Bounds on the magnetization of the ionic Hubbard model on the chain at n = 5/3

Spin-½ electrons move on an infinite one-dimensional lattice with sites A and B in each cell. Each cell's bonds, with the far end's cell offset in brackets, are A–B, B–A(1). Each site has two bonds.

  H = −Σ_bonds t T_ij + Σ_sites [U d_i + ε n_i],

with T_ij = Σ_σ (c†_iσ c_jσ + h.c.), n_i = n_i↑ + n_i↓ and d_i = n_i↑ n_i↓. Here t = 1 and U = 8; ε = −2 on A; ε = 2 on B. There are n = 5/3 electrons per site, or 10/3 per cell. Let m be twice the total Sᶻ per site, and e(m) the lowest energy per site at that m. How large can m be in a ground state, with and without a field term −b m?

Bounds are rounded outwards (lower ones down, upper ones up), and the lines' intercepts down. Percentages come from the printed numbers.

Lower bounds come from Anderson's argument. In a symmetry-averaged state equivalent terms have equal means, so one cell of H − μ Σ n_i − 2bSᶻ has the same mean as any cluster operator h with the same total coefficient for each type of term. That mean is at least the lowest level of h over all particle numbers. The coefficients are optimized on the sites A0 B0 A1 B1, and then on A0 B0 A1 B1 A2 B2 A3, there with T_ij and S_i·S_j allowed on further pairs (S_i the spin at i), in 3 s a point. Sites are named by position, so B1 is site B of cell 1. Upper bounds are from matrix-product states of bond dimension up to 56. The gap between the two is given relative to the energy 0.2082 that the lowest trial state gains over uncorrelated sites, filled at random so as to minimize just the on-site terms. These have energy 4.6667.

At m = 1/9, with sites numbered from 1 as listed, the coefficients on four sites, at μ = 10.211 and b = 0.004, round to
  h = −0.149 T_12 − 0.935 T_23 − 0.916 T_34 + 0.434 d_1 + 7.566 d_3 + 4.349 d_2 + 3.651 d_4 − 0.678 n_1 − 11.533 n_3 − 4.466 n_2 − 3.745 n_4 − 0.079 Sᶻ_1 + 0.071 Sᶻ_3 + 0.006 Sᶻ_2 − 0.014 Sᶻ_4.
With 0, 1, 2, … electrons the lowest levels are about 0.00, −11.79, −17.63, −21.53, −24.18, −24.92, −25.159, −25.159, −24.84. The proved minimum gives e ≥ [−25.1591 + 10.211 × 10/3 + 0.004 × 2/9]/2 ≥ 4.4392.

At m = 2/9, the coefficients on four sites, at μ = 10.16 and b = 0.05, round to
  h = −0.15 T_12 − 0.93 T_23 − 0.92 T_34 + 0.23 d_1 + 7.77 d_3 + 4.32 d_2 + 3.68 d_4 − 0.49 n_1 − 11.67 n_3 − 4.41 n_2 − 3.75 n_4 − 0.16 Sᶻ_1 + 0.06 Sᶻ_3 − 0.04 Sᶻ_2 − 0.06 Sᶻ_4.
The levels are about 0.00, −11.92, −17.72, −21.61, −24.20, −24.80, −25.006, −25.004, −24.64. The proved minimum gives e ≥ [−25.0058 + 10.16 × 10/3 + 0.05 × 4/9]/2 ≥ 4.4415. A separate certificate, not shown, has less rounded coefficients, and its own minimum over all particle numbers gives 4.4420.

The table's other lower bounds, including all those on 7 sites, come from separate certificates that are not shown. Unless stated otherwise, what follows uses the better lower bound in each row. Full polarization is m = 1/3. Each certificate holds at every m, as a line of slope b below e(m).
m | lower bound, 4 sites | lower bound, 7 sites | upper bound | gap | the better bound's line
0 | 4.4390 | 4.4456 | 4.4585 | 6.2% | 4.4456
1/9 | 4.4392 | 4.4478 | 4.4594 | 5.6% | 4.4451 + 0.024m
1/6 | 4.4395 | 4.4491 | 4.4604 | 5.4% | 4.4447 + 0.026m
2/9 | 4.4420 | 4.4506 | 4.4617 | 5.3% | 4.4443 + 0.028m
1/3 | 4.4478 | 4.4539 | 4.4646 | 5.1% | –
At full polarization any large enough b will do, so no line is listed.

Without a field, no line may lie above a trial energy at the ground state's m. Here the state with m = 0 reaches 4.4585, and the table's lines give no useful limit on m. By convexity and spin reversal e(0) is the minimum, so full polarization costs at most 4.4646 − 4.4456 = 0.019 per site. These bounds do not show that it costs anything.

Convexity also brackets the field that holds a given m between chords (lower limits under 0.01 are left out):
  m = 1/9: b ≤ (4.4646 − 4.4478)/(2/9) ≤ 0.08
  m = 1/6: b ≤ (4.4646 − 4.4491)/(1/6) ≤ 0.10
  m = 2/9: b ≤ (4.4646 − 4.4506)/(1/9) ≤ 0.13